From D towards DQG, one inequality at a time: ClClO with Cl1–O at 3 Å, (6e, 5o)

The model geometry is Cs, with these bond lengths in Å: Cl1–O 1.52; Cl1–Cl2 2.20. Angle: Cl2–Cl1–O 115°. From there Cl1–O is set to 3 Å, the pieces moving rigidly. H is the Coulomb Hamiltonian of 6 electrons in the 5 natural orbitals of a ¹A′ CASSCF/cc-pVDZ solution, with 18 inner orbitals (14 a′, 4 a″) kept full. This finite model is defined by its integrals in double precision, and its lower bounds say nothing about the continuum.

Orbitals (Cs labels; main atomic weights):
1 (a″): π*(Cl1–O); O 2p 65%, Cl1 3p 34%
2 (a′): σ(Cl1–O); O 2p 50%, Cl1 3p 43%
3 (a′): in-plane π(Cl1–O); O 2p 51%, Cl2 3p 33%
4 (a′): in-plane π*(Cl1–O); O 2p 50%, Cl2 3p 33%
5 (a′): σ*(Cl1–O); O 2p 50%, Cl1 3p 44%

The determinant Φ with occupations |22200⟩ lies at −993.2096 hartree. E is H's lowest singlet eigenvalue, in millihartree (mEh) from there, and −E will be called the correlation energy. Starting from the D lower bound, how much does each short violated inequality of type Q or G buy?

Energy bounds are rounded outwards (lower ones down, upper ones up). The gaps and percentages that follow come from the printed numbers.

⟨H⟩ is linear in the one- and two-electron density matrices (the moments), so its minimum under conditions that every state obeys is a lower bound, here certified in interval arithmetic. The minimizing moments are called the optimum. With annihilators a, occupations n = a†a and their total N, ⟨B†B⟩ ≥ 0 for any linear combination B of monomials aa (D), a†a† (Q) or a†a (G). The moments are spin-invariant, and obey the sum rules ⟨X(N − 6)⟩ = ⟨XS_z⟩ = 0 for X = 1 or a†a.

Full CI (30 ¹A′ functions) gives a state Ψ with the leading weights |22200⟩ 0.239, |21111⟩ 0.234, |22020⟩ 0.220, |20202⟩ 0.158, |20022⟩ 0.149 and occupations 2.000, 1.151, 1.028, 0.972, 0.849. With such a weight, Φ may lie well above the Hartree–Fock determinant, which would make relative gaps look smaller. Ψ proves E ≤ −461.012 and is numerically exact, so a lower bound's gap to that is its own slack. D gives E ≥ −2837.0, a gap of 515% of the correlation energy, and DQG gives E ≥ −461.980 (0.21%, in 0.1 s). Each step below finds a few monomials that expose a violation in the last optimum, imposes the condition on all their combinations (a small block of its matrix), and minimizes again. Progress is given as a share of the way from D to DQG. Moments are uncertified, and those of the D optimum include the occupations 0.000, 1.439, 1.634, 1.602, 1.326.

Step 1. The optimum violates G on orbitals 2 [σ(Cl1–O)], 3 [in-plane π(Cl1–O)] and 4 [in-plane π*(Cl1–O)]. Take B₁ = a†₄↑a₂↓ and B₂ = a†₃↑a₂↓.
rounded mean of | Ψ | D
B₁†B₁ = n₂↓(1−n₄↑) = n₂↓ − n₂↓n₄↑ | 0.259 | −0.358
B₂†B₂ = n₂↓(1−n₃↑) = n₂↓ − n₂↓n₃↑ | 0.239 | −0.359
B₁†B₂ = −n₂↓a†₃↑a₄↑ | 0.000 | −1.077
The last column's −0.359 for B₂ is already impossible, and the cross term makes it worse. For B = B₁ + B₂, ⟨B†B⟩ = −0.358 − 0.359 − 2×1.077 = −2.871, against 0.498 in Ψ. Then E ≥ −2805.7, up by 31.3, and 1.3% of the way.

Step 2. The optimum violates G on orbitals 2 [σ(Cl1–O)] and 5 [σ*(Cl1–O)]. Take B₁ = a†₅↓a₂↓ and B₂ = a†₂↑a₅↑.
rounded mean of | Ψ | after step 1
B₁†B₁ = n₂↓(1−n₅↓) = n₂↓ − n₂↓n₅↓ | 0.498 | −0.274
B₂†B₂ = (1−n₂↑)n₅↑ = n₅↑ − n₂↑n₅↑ | 0.346 | −0.311
B₁†B₂ = a†₂↓a₅↓a†₂↑a₅↑ = a†₂↑a†₂↓a₅↓a₅↑ | −0.376 | −1.343
The last column's −0.311 for B₂ is already impossible, and the cross term makes it worse. For B = B₁ + B₂, ⟨B†B⟩ = −0.274 − 0.311 − 2×1.343 = −3.271, against 0.092 in Ψ. Then E ≥ −2635.5, up by 170.2, and 8.5% of the way.

Step 3. The optimum violates G on orbitals 2 [σ(Cl1–O)], 3 [in-plane π(Cl1–O)], 4 [in-plane π*(Cl1–O)] and 5 [σ*(Cl1–O)]. Take B₁ = a†₂↑a₄↓ and B₂ = a†₅↑a₃↓.
rounded mean of | Ψ | after step 2
B₁†B₁ = (1−n₂↑)n₄↓ = n₄↓ − n₂↑n₄↓ | 0.169 | −0.113
B₂†B₂ = n₃↓(1−n₅↑) = n₃↓ − n₃↓n₅↑ | 0.259 | −0.235
B₁†B₂ = a†₄↓a₂↑a†₅↑a₃↓ = a†₄↓a†₅↑a₃↓a₂↑ | −0.124 | −0.831
The last column's −0.235 for B₂ is already impossible, and the cross term makes it worse. For B = B₁ + B₂, ⟨B†B⟩ = −0.113 − 0.235 − 2×0.831 = −2.010, against 0.180 in Ψ. Then E ≥ −2568.3, up by 67.2, and 11% of the way.

Step 4. The optimum violates G on orbitals 3 [in-plane π(Cl1–O)] and 4 [in-plane π*(Cl1–O)]. Take B₁ = a†₄↓a₃↓ and B₂ = a†₃↑a₄↑.
rounded mean of | Ψ | after step 3
B₁†B₁ = n₃↓(1−n₄↓) = n₃↓ − n₃↓n₄↓ | 0.436 | −0.099
B₂†B₂ = (1−n₃↑)n₄↑ = n₄↑ − n₃↑n₄↑ | 0.408 | −0.156
B₁†B₂ = a†₃↓a₄↓a†₃↑a₄↑ = a†₃↑a†₃↓a₄↓a₄↑ | −0.383 | −1.448
The last column's −0.156 for B₂ is already impossible, and the cross term makes it worse. For B = B₁ + B₂, ⟨B†B⟩ = −0.099 − 0.156 − 2×1.448 = −3.151, against 0.078 in Ψ. Then E ≥ −2021.5, up by 546.8, and 34% of the way.

Step 5. The optimum violates G on orbitals 2 [σ(Cl1–O)], 3 [in-plane π(Cl1–O)], 4 [in-plane π*(Cl1–O)] and 5 [σ*(Cl1–O)]. Take B₁ = a†₄↑a₅↑ and B₂ = a†₃↑a₂↑.
rounded mean of | Ψ | after step 4
B₁†B₁ = (1−n₄↑)n₅↑ = n₅↑ − n₄↑n₅↑ | 0.256 | 0.013
B₂†B₂ = n₂↑(1−n₃↑) = n₂↑ − n₂↑n₃↑ | 0.318 | −0.004
B₁†B₂ = a†₅↑a₄↑a†₃↑a₂↑ = a†₃↑a†₅↑a₄↑a₂↑ | 0.122 | −0.678
The last column's −0.004 for B₂ is already impossible, and the cross term makes it worse. For B = B₁ + B₂, ⟨B†B⟩ = 0.013 − 0.004 − 2×0.678 = −1.347, against 0.818 in Ψ. Then E ≥ −1766.8, up by 254.7, and 45% of the way.

Step 6. The optimum violates G on orbitals 2 [σ(Cl1–O)] and 3 [in-plane π(Cl1–O)]. Take B₁ = a†₂↑a₃↑ and B₂ = a†₃↓a₂↓.
rounded mean of | Ψ | after step 5
B₁†B₁ = (1−n₂↑)n₃↑ = n₃↑ − n₂↑n₃↑ | 0.256 | 0.248
B₂†B₂ = n₂↓(1−n₃↓) = n₂↓ − n₂↓n₃↓ | 0.318 | 0.190
B₁†B₂ = a†₃↑a₂↑a†₃↓a₂↓ = a†₃↑a†₃↓a₂↓a₂↑ | 0.001 | −0.742
In the last column the cross term's size exceeds the Cauchy–Schwarz limit √(0.248×0.190) = 0.217. For B = B₁ + B₂, ⟨B†B⟩ = 0.248 + 0.190 − 2×0.742 = −1.046, against 0.576 in Ψ. Then E ≥ −1762.9, up by 3.9, and 45% of the way.

Step 7. The optimum violates Q on orbitals 2 [σ(Cl1–O)], 3 [in-plane π(Cl1–O)], 4 [in-plane π*(Cl1–O)] and 5 [σ*(Cl1–O)]. Take B₁ = a†₄↑a†₅↑ and B₂ = a†₂↑a†₃↑.
rounded mean of | Ψ | after step 6
B₁†B₁ = (1−n₄↑)(1−n₅↑) = 1 − n₄↑ − n₅↑ + n₄↑n₅↑ | 0.258 | −0.045
B₂†B₂ = (1−n₂↑)(1−n₃↑) = 1 − n₂↑ − n₃↑ + n₂↑n₃↑ | 0.168 | −0.065
B₁†B₂ = a₅↑a₄↑a†₂↑a†₃↑ = a†₂↑a†₃↑a₅↑a₄↑ | 0.121 | −0.353
The last column's −0.065 for B₂ is already impossible, and the cross term makes it worse. For B = B₁ + B₂, ⟨B†B⟩ = −0.045 − 0.065 − 2×0.353 = −0.816, against 0.668 in Ψ. Then E ≥ −1590.6, up by 172.3, and 52% of the way.

Step 8. The optimum violates G on orbitals 1 [π*(Cl1–O)], 3 [in-plane π(Cl1–O)] and 4 [in-plane π*(Cl1–O)]. Take B₁ = a†₁↑a₄↓ and B₂ = a†₁↑a₃↓.
rounded mean of | Ψ | after step 7
B₁†B₁ = (1−n₁↑)n₄↓ = n₄↓ − n₁↑n₄↓ | 0.000 | −0.058
B₂†B₂ = (1−n₁↑)n₃↓ = n₃↓ − n₁↑n₃↓ | 0.000 | −0.060
B₁†B₂ = (1 − n₁↑)a†₄↓a₃↓ | 0.000 | 0.657
The last column's −0.060 for B₂ is already impossible, and the cross term makes it worse. For B = B₁ − B₂, ⟨B†B⟩ = −0.058 − 0.060 − 2×0.657 = −1.432, against 0.000 in Ψ. Then E ≥ −1542.8, up by 47.8, and 54% of the way.

Step 9. The optimum violates G on orbitals 1 [π*(Cl1–O)], 2 [σ(Cl1–O)] and 5 [σ*(Cl1–O)]. Take B₁ = a†₅↑a₁↓ and B₂ = a†₂↑a₁↓.
rounded mean of | Ψ | after step 8
B₁†B₁ = n₁↓(1−n₅↑) = n₁↓ − n₁↓n₅↑ | 0.576 | 0.053
B₂†B₂ = n₁↓(1−n₂↑) = n₁↓ − n₁↓n₂↑ | 0.424 | −0.131
B₁†B₂ = −n₁↓a†₂↑a₅↑ | 0.000 | −0.575
The last column's −0.131 for B₂ is already impossible, and the cross term makes it worse. For B = B₁ + B₂, ⟨B†B⟩ = 0.053 − 0.131 − 2×0.575 = −1.228, against 1.000 in Ψ. Then E ≥ −1521.2, up by 21.6, and 55% of the way.

Step 10. The optimum violates G on orbitals 4 [in-plane π*(Cl1–O)] and 5 [σ*(Cl1–O)]. For B = a†₄↑a₅↓, B†B = (1−n₄↑)n₅↓ = n₅↓ − n₄↑n₅↓ has the mean 0.177 in Ψ, but −0.318 in that optimum. Then E ≥ −1516.4, up by 4.8, and 56% of the way.

Some later steps, taken in the same way:
step | type | the block's lowest eigenvalue | E ≥ | of the way | gap over −E
15 | G | −0.24 | −1407.6 | 60% | 205%
20 | Q | −0.25 | −1353.9 | 62% | 194%
30 | G | −0.19 | −1289.5 | 65% | 180%
40 | G | −0.26 | −1143.0 | 71% | 148%

At step 10, withdrawing the block of step 1, 2, 3, 4, 5, 6, 7, 8, 9 or 10 would cost 24.9, 594.7, 485.2, 454.3, 209.0, 1.4, 238.4, 73.8, 26.4 or 4.8 mEh. After step 40, the whole matrices still have an eigenvalue of −0.79 in Q and −1.3 in G.